Ising model on the ABC-stacked kagome lattice, with J₁, J₂, W and h

The infinite ABC-stacked kagome lattice has sites (3,0,0), (1,1,0), (0,1,1), repeated with periods (2,0,1), (0,2,−1) and (−2,2,1), with metric R² = x² + xy + y² + 4z². Each site has a spin σ = ±1, and H = Σ J σᵢσⱼ + Σ W σᵢσⱼσₖ − Σ h σᵢ, counting each pair once, with couplings labelled by symmetry class. W acts on every image of the equilateral triangle (2,−1,0), (3,0,0), (1,1,0) (2/3 per site).

class | R² | example | pairs per site
1 | 3 | (3,0,0) to (1,1,0) | 2
2 | 5 | (1,1,0) to (0,1,1) | 2

Bound the ground-state energy per site, E₀, for (J₁, J₂, W, h) = (4, 1, −1, 1), (4, −1, 2, 3) and (−8, 4, −3, 1).

With spatial averages M = ⟨σ⟩, C = ⟨σᵢσⱼ⟩ and T = ⟨σᵢσⱼσₖ⟩, the energy per site is E = 2J₁C₁ + 2J₂C₂ + (2/3)WT − hM. An inequality that holds in every state of a small cluster can be averaged over all the cluster's symmetry images. That makes it a linear constraint on these moments in any configuration, periodic or not. Below, a, b, c, … are the values on a cluster's sites, in order, and brackets give the classes of their pairs. Each step adds a constraint that the last optimum violates, and minimizes E again. The steps were picked from a wider search, with the final certificate known.

For (4, 1, −1, 1), E = −M + 8C₁ + 2C₂ − (2/3)T. Term by term, E ≥ −35/3 at the moments (M, C₁, C₂, T) = (1, −1, −1, 1).
On the pair a (1,1,0), b (0,1,1) [in class 2], L₁ = ⟨(1−a)(1−b)⟩ = 1 − 2M + C₂ ≥ 0. It was −2 at the last optimum; now linear programming gives E ≥ −32/3 at (0, −1, −1, 1).
On the equilateral triangle a (2,−1,0), b (3,0,0), c (1,1,0) [all pairs in class 1], ⟨(a+b+c)²⟩ = 3 + 6C₁ ≥ 1, as the sum is odd, so L₂ = 1 + 3C₁ ≥ 0. It was −2; now E ≥ −16/3 at (0, −1/3, −1, 1).
On (1,1,0), (0,1,1), (1,2,1) [bc in class 1; ab, ac in 2], (a+b+c)² ≥ 1 gives L₃ = 1 + C₁ + 2C₂ ≥ 0. It was −4/3; now E ≥ −13/3 at (1/3, −1/3, −1/3, 1).
On (2,−1,0), (3,0,0), (1,1,0) [all pairs in class 1; abc in T], L₄ = ⟨(1−a)(1−b)(1−c)⟩ = 1 − 3M + 3C₁ − T ≥ 0. It was −2; now E ≥ −11/3 at (−1/3, −1/3, −1/3, 1).
The certificate is E + 11/3 = 2L₂ + L₃ + (1/3)L₄ + (1/3)(1 − T), in which no term is negative. From above, a search of periodic cells suggests σ = +1 only where x + y ≡ 0 mod 2 (3-site cell). Per cell 4 of 6 and 4 of 6 pairs are antiparallel, which matches the optimum, so E₀ = −11/3.
Relative to the ordering energy (a uniformly random configuration’s energy minus this one’s), 11/3, the gap went 218%, 191%, 45%, 18%, 0, and dropping one constraint reopens it to 109% (L₂), 36% (L₃) or 18% (L₄). For general couplings the multipliers are (2J₁ − J₂ − h)/3 on L₂, J₂ on L₃, h/3 on L₄ and (−2W − h)/3 on (1 − T). Varying J₂ alone, the proof holds for 0 ≤ J₂ ≤ 7. Below 0 the structure is beaten by σ = +1 only at (1,1,0), (1,2,1), with periods (2,2,0), (−2,4,0), (0,2,2) (6-site cell), with moments (−1/3, −1/3, 1/3, 1).

For (4, −1, 2, 3), E = −3M + 8C₁ − 2C₂ + (4/3)T. With L₁ to L₄, E ≥ −7 at (1/3, −1/3, 1, −1).
On the sites of L₃, (b+c−a)² ≥ 1 gives L₅ = 1 + C₁ − 2C₂ ≥ 0. It was −4/3; now E ≥ −17/3 at (1/3, −1/3, 1/3, −1).
The certificate is E + 17/3 = (4/3)L₂ + L₄ + L₅ + (7/3)(1 + T). Take σ = −1 only at (0,1,1), (1,0,2), with periods (2,2,0), (−2,4,0), (0,2,2) (6-site cell). Per cell 8 of 12 and 4 of 12 pairs are antiparallel, which matches the optimum, so E₀ = −17/3.
Relative to the ordering energy, 17/3, the gap went 24%, 0, and dropping one constraint reopens it to 47% (L₂), 18% (L₄) or 24% (L₅). As M = 1/3 + (1/3)L₂ − (1/3)L₄ − (1/3)(1 + T), any configuration within ε of E₀ has 1/3 − (1/3)ε ≤ M ≤ 1/3 + (1/4)ε.

For (−8, 4, −3, 1), E = −M − 16C₁ + 8C₂ − 2T. With L₁ to L₅, E ≥ −26 at (0, 1, −1, 1).
On (2,−1,0), (3,0,0), (1,1,0), add these lines, whose means follow the arrows:
  a + b + c → 3M
  −(ab + ac + bc) → −3C₁
  −3abc → −3T
Over 2³ states the least sum is −3, so L₆ = 1 + M − C₁ − T ≥ 0. It was −1; now E ≥ −24 at (0, 1, −1, 0).
The certificate is E + 24 = (3/2)L₁ + 2L₆ + 14(1 − C₁) + (13/2)(1 + C₂). Take σ = −1 only where z ≡ 0 mod 2 (6-site cell). Per cell 0 of 12 and 12 of 12 pairs are antiparallel, which matches the optimum, so E₀ = −24.
Relative to the ordering energy, 24, the gap went 8.3%, 0, and dropping one constraint reopens it to 13% (L₁) or 8.3% (L₆). The simpler choice of σ = +1 everywhere has moments (1, 1, 1, 1), so the certificate's nonzero term is 1 + C₂ = 2, and it lies (13/2)·2 = 13 above the lower bound.

The searches whose results were kept took 0.7 s.